Temple's bound by hand for the lowest Pᵉ level of charges −1, −1, +5 with masses 4, 1, ∞

Particles 1, 2 and 3 have charges −1, −1, +5 and masses 4, 1, ∞, and move in continuous space. With ħ = 1,
H = p₁²/8 + p₂²/2 − 5/r₁ − 5/r₂ + 1/r₁₂,
where r₁ and r₂ are measured from particle 3.
The Pᵉ sector has L = 1 and even parity. It has no s orbitals, so its continuum starts at E∞ = −12.5, the 2p energy of the pair (1, 3). Enclose its lowest level E₁ with a single exponential, relative to the binding energy B = E∞ − E₁.

Bounds are rounded outwards (lower ones down, upper ones up). Gaps and the final percentages come from the printed numbers.

The next level. Removing the positive term 1/r₁₂ lowers the first levels to −15.625 (2p2p), −125/9 (2p3p) and −13.2812… (2p4p). On 2p2p and 2p3p, r₁₂ has the matrix D ≈ [1.036, −0.3453; −0.3453, 2.516], and by Cauchy–Schwarz 1/r₁₂ is at least the operator that is D⁻¹ on them and 0 elsewhere (Bazley's projection). Adding D⁻¹ to their energies gives [−14.6135, 0.1388; 0.1388, −13.4724], with eigenvalues −14.630 and −13.456. 2p4p and the higher states stay put, so, rounding down, E₂ ≥ −13.46. With no level in between, (H − E₁)(H + 13.46) ≥ 0, which is Temple's E₁ ≥ ⟨H⟩ − σ²/(−13.46 − ⟨H⟩) for a state with ⟨H⟩ < −13.46 and variance σ².

An uncorrelated function. Take φ = A exp(−10r₁ − 2.1r₂), with wⱼ = xⱼ + iyⱼ, A = w₁z₂ − z₁w₂ and θᵢ the angle at particle i:
Hφ/φ = −14.705 − 0.8/r₂ + 1/r₁₂.
Here ⟨1/r₂⟩ = 1.05 and ⟨1/r₁₂⟩ ≈ 1.0101, so ⟨H⟩ ≈ −14.70500 − 0.84000 + 1.01010 = −14.5349. Also ⟨1/r₁₂²⟩ ≈ 1.3275, ⟨1/r₂²⟩ = 1.47 and ⟨1/(r₂r₁₂)⟩ ≈ 1.3573. The covariances of 1/r₂ and 1/r₁₂ are
[0.3675, 0.2967; 0.2967, 0.3072].
Weighted by the coefficients in Hφ/φ, the diagonal gives 0.2352 + 0.3072 and the cross terms −0.4747, so σ² ≈ 0.0677. Subtracting 0.0677/1.0749 gives −14.5979 ≤ E₁ ≤ −14.5349.

A correlated function. Take φ = A exp(−10r₁ − 2.2r₂ + 0.15r₁₂):
Hφ/φ ≈ −14.93406 − 0.6/r₂ + 0.625/r₁₂ + 0.375 cos θ₁ + 0.33 cos θ₂.
Here ⟨1/r₂⟩ ≈ 1.02774, ⟨1/r₁₂⟩ ≈ 0.984837, ⟨cos θ₁⟩ ≈ 0.211967 and ⟨cos θ₂⟩ ≈ 0.963488, so ⟨H⟩ ≈ −14.93406 − 0.61664 + 0.61552 + 0.07949 + 0.31795 = −14.53774, which rounds up to −14.5377. The covariances of 1/r₂, 1/r₁₂, cos θ₁ and cos θ₂ are
[0.3546, 0.2846, 0.05693, −0.02567; 0.2846, 0.2909, −0.004864, −0.02211; 0.05693, −0.004864, 0.1921, −0.004422; −0.02567, −0.02211, −0.004422, 0.004774].
Weighted by the coefficients in Hφ/φ, the diagonal gives 0.1277 + 0.1136 + 0.0270 + 0.0005 and the cross terms −0.2414, so σ² ≈ 0.0274. Subtracting 0.0274/1.0777 gives −14.5632 ≤ E₁ ≤ −14.5377.

For scale, a separate calculation with 91 Hylleraas terms gives −14.539049 ≤ E₁ ≤ −14.539036, whose upper end gives B ≈ 2.04. These are several choices of exp(−αr₁ − βr₂ + γr₁₂), some tuned on a coarse grid:
choice | α, β, γ | E₁ ≤ | σ² | E₁ ≥ | gap/B
hydrogenic | 10, 2.5, 0 | −14.4394 | 0.412 | −14.861 | 0.21
tuned for ⟨H⟩ at γ = 0 | 10, 2.1, 0 | −14.5349 | 0.0677 | −14.5979 | 0.031
tuned for Temple at γ = 0 | 10, 2.1, 0 | −14.5349 | 0.0677 | −14.5979 | 0.031
tuned for ⟨H⟩ | 10, 2.2, 0.15 | −14.5377 | 0.0274 | −14.5632 | 0.013
tuned for Temple | 10, 2.2, 0.15 | −14.5377 | 0.0274 | −14.5632 | 0.013
exact cusps | 10, 2.5, 0.4 | −14.5228 | 0.185 | −14.697 | 0.085

One more term, ψ = (1 + t f) A exp(−10r₁ − 2.2r₂ + 0.15r₁₂), with t chosen for the lower bound:
f | t | E₁ ≤ | σ² | E₁ ≥ | gap/B
r₁₂ | −0.023 | −14.53767 | 0.0259 | −14.5618 | 0.012
r₁₂² | −0.022 | −14.53607 | 0.0227 | −14.5572 | 0.010
r₁r₂ cos θ₃ | 0.056 | −14.5384 | 0.0184 | −14.5555 | 0.0084
r₂ | −0.041 | −14.53678 | 0.0270 | −14.5619 | 0.012
The table leaves out f = (r₁ − r₂)², r₁r₂, r₁, r₂² and (r₁₂ − r₂), each of which removes under 3% of the lower bound's error. For f = r₁r₂ cos θ₃, in Lehmann's form, E₁ ≥ −13.46 + ‖(H + 13.46)ψ‖²/⟨ψ|H + 13.46|ψ⟩ ≈ −13.46 − (1.1889 − 0.27901t + 2.3822t²)/(1.0777 + 0.015238t − 0.23161t²), which at t = 0.056 is at least −14.5555.

Measured from −14.539036, that function's upper bound is 0.031% of B higher and its lower bound 0.81% lower, against 53% without repulsion. Bazley's small matrix itself gives E₁ ≥ −14.64, which is 4.9% lower.